Three-spin clusters in a Heisenberg magnet on a graph of seven sites and eleven bonds

Site i has spin sᵢ and spin vector Sᵢ (ħ = 1). Enclose the lowest eigenvalue E₀ of
  (a) H = 4S₁·S₂ + 2S₁·S₃ + 3S₂·S₃ + 3S₂·S₄ + 3S₃·S₄ + 2S₃·S₅ + 4S₃·S₆ + 4S₄·S₆ + 2S₅·S₆ + 2S₅·S₇ + 2S₆·S₇, with all spins 1/2
  (b) H = 2S₁·S₂ + 4S₁·S₃ + 2S₂·S₃ + 3S₂·S₄ + 2S₃·S₄ + 4S₃·S₅ + 4S₃·S₆ + 3S₄·S₆ + 4S₅·S₆ + 4S₅·S₇ + 4S₆·S₇, with all spins 1/2

Bounds are rounded outwards (lower ones down, upper ones up). Percentages come from the rounded numbers as printed.

(a) Giving each term its own lowest eigenvalue, E₀ ≥ −93/4. On the doublets of three spins ½, the swaps 2Sᵢ·Sⱼ + ½ act as reflections in mirrors 60° apart. So a cluster with couplings u, v, w has the levels −(u + v + w)/4 ± R/2, with R² = u² + v² + w² − uv − uw − vw, and a quartet at (u + v + w)/4. Split H into these parts:
  2S₁·S₂ + 2S₁·S₃ + 2S₂·S₃ has R² = 4 + 4 + 4 − 4 − 4 − 4 = 0, minimum −3/2
  2S₁·S₂ + 2S₂·S₄ has R² = 4 + 4 − 4 = 4, minimum −2
  S₂·S₃ + S₂·S₄ + S₃·S₄ has R² = 1 + 1 + 1 − 1 − 1 − 1 = 0, minimum −3/4
  2S₃·S₄ + 3S₃·S₆ + 3S₄·S₆ has R² = 4 + 9 + 9 − 6 − 6 − 9 = 1, minimum −5/2
  S₃·S₅ + S₃·S₆ + S₅·S₆ has R² = 0, minimum −3/4
  S₃·S₅ + S₅·S₇ has R² = 1 + 1 − 1 = 1, minimum −1
  S₄·S₆ + S₆·S₇ has R² = 1, minimum −1
  S₅·S₆ + S₅·S₇ + S₆·S₇ has R² = 0, minimum −3/4
The shared terms add up: 2 + 2 = 4 for S₁·S₂; 2 + 1 = 3 for S₂·S₃, S₂·S₄; 1 + 2 = 3 for S₃·S₄; 3 + 1 = 4 for S₃·S₆, S₄·S₆; 1 + 1 = 2 for S₃·S₅, S₅·S₆, S₅·S₇, S₆·S₇. So E₀ ≥ −41/4 = −10.25.

For an upper bound, take −3a + 4b − 2c + 2d, where a = (1,2)(4,6)(5,7), b = (2,4)(3,6)(5,7), c = (1,6)(3,4)(5,7), d = (1,2)(3,5)(4,6) are products of singlets (↑↓ − ↓↑)/√2, with the free spin up. Between two of them, Sᵢ·Sⱼ is −3/4 or 3/4 times the overlap if their bonds link i to j in an odd or even number of steps, and otherwise 0. So
  ⟨a|H|a⟩ = (3/4)(−4 − 4 − 2) = −15/2
  ⟨a|b⟩ = −1/4, ⟨a|H|b⟩ = (−3/16)(−4 + 2 − 3 − 3 + 3 − 4 − 4 − 2) = 45/16
  ⟨a|c⟩ = −1/4, ⟨a|H|c⟩ = (−3/16)(−4 − 2 + 3 − 3 − 3 + 4 − 4 − 2) = 33/16
  ⟨a|d⟩ = −1/2, ⟨a|H|d⟩ = (−3/8)(−4 − 2 − 4 − 2) = 9/2
  ⟨b|H|b⟩ = (3/4)(−3 − 4 − 2) = −27/4
  ⟨b|c⟩ = 1/4, ⟨b|H|c⟩ = (3/16)(4 + 2 + 3 − 3 − 3 − 4 + 4 − 2) = 3/16
  ⟨b|d⟩ = 1/8, ⟨b|H|d⟩ = (3/32)(−4 + 2 − 3 − 3 + 3 − 2 − 4 − 4 + 2 − 2 − 2) = −51/32
  ⟨c|H|c⟩ = (3/4)(−3 − 2) = −15/4
  ⟨c|d⟩ = 1/8, ⟨c|H|d⟩ = (3/32)(−4 − 2 + 3 − 3 − 3 − 2 + 4 − 4 − 2 − 2 + 2) = −39/32
  ⟨d|H|d⟩ = (3/4)(−4 − 2 − 4) = −15/2
and ⟨H⟩ = [9·(−15/2) − 24·(45/16) + 12·(33/16) − 12·(9/2) + 16·(−27/4) − 16·(3/16) + 16·(−51/32) + 4·(−15/4) − 8·(−39/32) + 4·(−15/2)]/[9 − 24·(−1/4) + 12·(−1/4) − 12·(−1/2) + 16 − 16·(1/4) + 16·(1/8) + 4 − 8·(1/8) + 4] = −112/13 ≤ −8.6153.

Hence −10.25 ≤ E₀ ≤ −8.6153, a gap of 19% of the trial energy's depth below the spectrum's mean (at 0). Numerically (uncertified) E₀ ≈ −8.8330, so the lower bound has 87% of the slack.

(b) Term by term, E₀ ≥ −27. Split H into these parts:
  (9/5)S₁·S₂ + (9/5)S₁·S₃ + (9/5)S₂·S₃ has R² = 81/25 + 81/25 + 81/25 − 81/25 − 81/25 − 81/25 = 0, minimum −27/20
  (1/5)S₁·S₂ + (2/5)S₂·S₄ has R² = 1/25 + 4/25 − 2/25 = 3/25, minimum −3/20 − √3/10
  2S₁·S₃ + 2S₃·S₅ has R² = 4, minimum −2
  (1/5)S₁·S₃ + (1/5)S₃·S₆ has R² = 1/25 + 1/25 − 1/25 = 1/25, minimum −1/5
  (1/5)S₂·S₃ + (1/5)S₂·S₄ + (1/5)S₃·S₄ has R² = 1/25 + 1/25 + 1/25 − 1/25 − 1/25 − 1/25 = 0, minimum −3/20
  (12/5)S₂·S₄ + (6/5)S₄·S₆ has R² = 144/25 + 36/25 − 72/25 = 108/25, minimum −9/10 − 3√3/5
  (9/5)S₃·S₄ + (9/5)S₃·S₆ + (9/5)S₄·S₆ has R² = 0, minimum −27/20
  S₃·S₅ + S₃·S₆ + S₅·S₆ has R² = 0, minimum −3/4
  S₃·S₅ + S₅·S₇ has R² = 1, minimum −1
  S₃·S₆ + S₆·S₇ has R² = 1, minimum −1
  3S₅·S₆ + 3S₅·S₇ + 3S₆·S₇ has R² = 9 + 9 + 9 − 9 − 9 − 9 = 0, minimum −9/4
Here 9/5 + 1/5 = 2 for S₁·S₂, S₂·S₃; 9/5 + 2 + 1/5 = 4 for S₁·S₃; 2/5 + 1/5 + 12/5 = 3 for S₂·S₄; 2 + 1 + 1 = 4 for S₃·S₅; 1/5 + 9/5 + 1 + 1 = 4 for S₃·S₆; 1/5 + 9/5 = 2 for S₃·S₄; 6/5 + 9/5 = 3 for S₄·S₆; 1 + 3 = 4 for S₅·S₆, S₅·S₇, S₆·S₇. So E₀ ≥ −111/10 − 7√3/10 ≥ −12.3125.

For an upper bound, take 3a − 3b − c − d, where a = (1,3)(2,4)(5,7), b = (2,4)(3,5)(6,7), c = (1,7)(2,4)(5,6), d = (1,6)(2,3)(5,7). So
  ⟨a|H|a⟩ = (3/4)(−4 − 3 − 4) = −33/4
  ⟨a|b⟩ = −1/4, ⟨a|H|b⟩ = (−3/16)(−4 − 3 − 4 − 4 + 4 − 4 − 4) = 57/16
  ⟨a|c⟩ = 1/4, ⟨a|H|c⟩ = (3/16)(−4 − 3 − 4 + 4 − 4 − 4 + 4) = −33/16
  ⟨a|d⟩ = 1/4, ⟨a|H|d⟩ = (3/16)(2 − 4 − 2 − 3 + 2 + 4 + 3 − 4) = −3/8
  ⟨b|H|b⟩ = (3/4)(−3 − 4 − 4) = −33/4
  ⟨b|c⟩ = −1/4, ⟨b|H|c⟩ = (−3/16)(4 − 3 − 4 + 4 − 4 + 4 − 4) = 9/16
  ⟨b|d⟩ = 1/8, ⟨b|H|d⟩ = (3/32)(−2 + 4 − 2 − 3 + 2 − 4 − 4 − 3 + 4 − 4 − 4) = −3/2
  ⟨c|H|c⟩ = (3/4)(−3 − 4) = −21/4
  ⟨c|d⟩ = 1/4, ⟨c|H|d⟩ = (3/16)(−2 − 3 + 2 − 4 − 4 + 4) = −21/16
  ⟨d|H|d⟩ = (3/4)(−2 − 4) = −9/2
and ⟨H⟩ = [9·(−33/4) − 18·(57/16) − 6·(−33/16) − 6·(−3/8) + 9·(−33/4) + 6·(9/16) + 6·(−3/2) − 21/4 + 2·(−21/16) − 9/2]/[9 − 18·(−1/4) − 6·(1/4) − 6·(1/4) + 9 + 6·(−1/4) + 6·(1/8) + 1 + 2·(1/4) + 1] = −864/85 ≤ −10.1647.

Hence −12.3125 ≤ E₀ ≤ −10.1647, a gap of 21% of the trial energy's depth below the spectrum's mean (at 0). Numerically E₀ ≈ −10.4169, so the lower bound has 88% of the slack.